Is there a gap in a four-state chain with the moves 01 ↔ 20, 02 ↔ 10 and 13 ↔ 31?

Each site of an infinite chain has the states |0⟩, |1⟩, |2⟩, |3⟩, and H = Σhᵢ, where hᵢ acts on 2 consecutive sites as P₁ + P₂ + P₃, with orthogonal projectors on
P₁: 2|01⟩ − |20⟩
P₂: 2|02⟩ − |10⟩
P₃: |13⟩ − 2|31⟩
Bound Δ, the infimum of the positive spectrum over all finite defects and domain walls between zero-energy states.

All bounds are rounded outwards (lower ones down, upper ones up). The percentage after “at least” comes from the printed bounds, and is rounded down.

The moves conserve the counts N(1) + N(2) and N(3). Up to period 3, the repeating patterns on which no term acts are 0, 1, 2, 3, 03, 12, 23, 003, 033, 112, 122, 223 and 233.

Upper bounds. H maps a finite defect in such patterns only to other shapes and positions of it, and any positive level among these is at least Δ (z is the Bloch phase per step, tried at ±1). A search of hundreds of defects for low levels gave these examples:
- …222 13 222… and …222 31 222… form a closed class, which stays in place. On it 5H = [[1,−2], [−2,4]]. Here there is 1 zero mode, and the next level is 1.
- …222 113 222…, …222 131 222… and …222 311 222… form a closed class, which stays in place. On it 5H = [[1,−2,0], [−2,5,−2], [0,−2,4]]. Here there is 1 zero mode, and the next level is 3/5.
- …111 3 111… only hops, in steps of 1. On it 5H = 5 − 2z − 2z⁻¹. At z = 1 this is 1/5.

On 3 sites, h₁+h₂ splits the strings on which it acts into connected classes:
001 020 100 (and 9 more with this spectrum): [[4,−2,0], [−2,5,−2], [0,−2,1]]/5, eigenvalues 0, 3/5, 7/5
023 103 (and 3 more with this spectrum): [[4,−2], [−2,1]]/5, eigenvalues 0, 1

Lower bounds. Let εₘ be the least nonzero level of m consecutive terms with open ends. Terms more than 1 apart commute, so their products are ≥ 0, and ‖h‖ ≤ 1. Squaring the block and adding its translates, as Knabe did, then gives Δ ≥ (mεₘ − 1)/(m − 1). A semidefinite program also finds a γ for which H² − γH splits into positive m-term pieces and positive distant products, so Δ ≥ γ.
m | largest matrix | εₘ ≥ | in the class of | Knabe | unknowns in the program | γ | seconds
2 | 3 | 3/5 | 001 | 1/5 | 3 | 0.200000 | 0.03
3 | 6 | 0.4343 | 0001 | 0.151 | – | not run | 0.02
4 | 10 | 0.3527 | 00001 | 0.136 | – | not run | 0.07
5 | 20 | 0.3071 | 000001 | 0.133 | – | not run | 0.2
6 | 35 | 0.2792 | 0000001 | 0.135 | – | not run | 0.6

A short certificate, checked exactly, is M = {h₁,h₂} + (2/5)h₁ + (2/5)h₂ ≥ 0, with h² = h. The anticommutators have total weight 1 at distance 1, as in H², and farther terms commute and have products ≥ 0. So the translates of M add up to at most H² − (1/5)H, and Δ ≥ 1/5. On each class of connected states on which a term acts, M is
001 020 100 (and 9 more with this spectrum): [[8,−12,4], [−12,18,−6], [4,−6,2]]/25, eigenvalues 0 (×2), 28/25
023 103 (and 3 more with this spectrum): [[8,−4], [−4,2]]/25, eigenvalues 0, 2/5

The certificate meets the last defect's level, so Δ = 1/5 exactly. The level ε₆ exceeds Δ by at least 39%.